Temple and Schur bounds for Cu₆ as a sawtooth ring of 3 triangles

All 6 sites are Cu²⁺ (s = 1/2). H = Σ J Sᵢ·Sⱼ over 9 bonds (model values, cm⁻¹):
J = −25 on 1–3
J = −20 on 1–5, 3–5
J = 10 on 1–2, 1–6, 2–3, 3–4, 4–5, 5–6
Bound E(S), the lowest energy of total spin S, and find the ground state's spin.

Bounds are rounded outwards (lower ones down, upper ones up), and the squared elements w and the terms of Schur's sum are rounded up. Errors and differences come from the printed numbers.

With S(…) summing spins, H is H₀ = −25 S₁·S₃ − 20 S(1,3)·S₅ + 10 S(1,3,5)·S(2,4,6) plus V = −10 S₁·S₄ − 10 S₂·S₅ − 10 S₃·S₆. If S(1,3), S(1,3,5), S(2,6) and S(2,4,6) have spins a, b, c and d, H₀ has Kambe's levels ε = −2.5 a(a+1) − 15 b(b+1) − 5 d(d+1) + 5 S(S+1) + 26.25. Piece by piece,
  −10 S₁·S₄ ≥ −10×(1/2)×(1/2) = −2.5
  −10 S₂·S₅ ≥ −10×(1/2)×(1/2) = −2.5
  −10 S₃·S₆ ≥ −10×(1/2)×(1/2) = −2.5
So V ≥ −2.5 − 2.5 − 2.5 = −7.5.

By Weyl, a sector's nth level is at least its nth ε − 7.5; ρ is this bound for n = 2. Its first Kambe state has ⟨H⟩ = η ≥ E, where each bond of V adds J × projection factors × the dot product of the groups it joins. V's squared elements w to other states follow from 6j symbols, and only nonzero ones are listed. Temple gives E ≥ η − Σw/(ρ − η) if η < ρ. The Schur complement gives E ≥ L if L < ρ and Σ w/(ε − 7.5 − L) ≤ η − L.

S = 0, 5 multiplets: (a, b, c, d) = (1, 3/2, 1, 3/2) at ε = −53.75, (1, 1/2, 0, 1/2) at 6.25, (1, 1/2, 1, 1/2) at 6.25, (0, 1/2, 0, 1/2) at 11.25, …
  η = −53.75 − 10×(1/3)×(1/3)×(−15/4) − 10×(1/3)×(1/3)×(−15/4) − 10×(1/3)×(1/3)×(−15/4) = −41.25, and ρ = −1.25.
  To (1, 1/2, 0, 1/2) at 6.25: w = (−2×10 − 10)²×1/24 = 37.5
  To (1, 1/2, 1, 1/2) at 6.25: w = (−2×10 − 2×10 + 10)²×1/72 = 12.5
  To (0, 1/2, 0, 1/2) at 11.25: w = 10²×1/8 = 12.5
  To (0, 1/2, 1, 1/2) at 11.25: w = (−2×10 − 10)²×1/24 = 37.5
  Temple: E ≥ −41.25 − 100/40 ≥ −43.75.
  Schur: L = −43.5 works, as 37.5/42.25 + 12.5/42.25 + 12.5/47.25 + 37.5/47.25 ≤ 0.8876 + 0.2959 + 0.2646 + 0.7937 = 2.2418 ≤ 2.25.

S = 1, 9 multiplets: (a, b, c, d) = (1, 3/2, 1, 3/2) at ε = −43.75, (1, 3/2, 0, 1/2) at −28.75, (1, 3/2, 1, 1/2) at −28.75, (1, 1/2, 1, 3/2) at 1.25, …
  η = −43.75 − 10×(1/3)×(1/3)×(−11/4) − 10×(1/3)×(1/3)×(−11/4) − 10×(1/3)×(1/3)×(−11/4) = −415/12, between −34.584 and −34.583, and ρ = −36.25.
  To (1, 1/2, 0, 1/2) at 16.25: w = (−2×10 − 10)²×5/216 < 20.84
  To (1, 1/2, 1, 1/2) at 16.25: w = (−2×10 − 2×10 + 10)²×5/648 < 6.945
  To (0, 1/2, 0, 1/2) at 21.25: w = 10²×5/72 < 6.945
  To (0, 1/2, 1, 1/2) at 21.25: w = (−2×10 − 10)²×5/216 < 20.84
  Temple fails, as η ≥ ρ.
  Schur: L = −36.26 works, as 20.84/45.01 + 6.945/45.01 + 6.945/50.01 + 20.84/50.01 ≤ 0.464 + 0.155 + 0.139 + 0.417 = 1.175 ≤ 1.676. Only L < ρ stops L from rising, although V doesn't couple the first state to the second.

Diagonalization certifies −42.814 ≤ E(0) ≤ −42.813. Errors from that upper end, relative to η − E ≈ −41.25 + 42.813 = 1.563, with Schur and Ritz keeping the lowest Kambe states exactly:
  Weyl: ≥ −61.25 (1180%)
  Temple: ≥ −43.75 (60%)
  1 state: ≥ −43.5 (44%), ≤ −41.25 (100%)
  3 states: ≥ −43.03 (14%), ≤ −42.14 (43%)
Second-order perturbation theory, −41.25 − 37.5/60 − 12.5/60 − 12.5/65 − 37.5/65 ≈ −42.853, is too low by 2.6% of η − E.

For other spins Weyl gives E(2) ≥ −31.25 from (1, 3/2, 1, 3/2), E(3) ≥ −1.25 from (1, 3/2, 1, 3/2). So S = 0 is lowest, by between −36.26 + 42.813 = 6.553 and −34.583 + 42.814 = 8.231 cm⁻¹.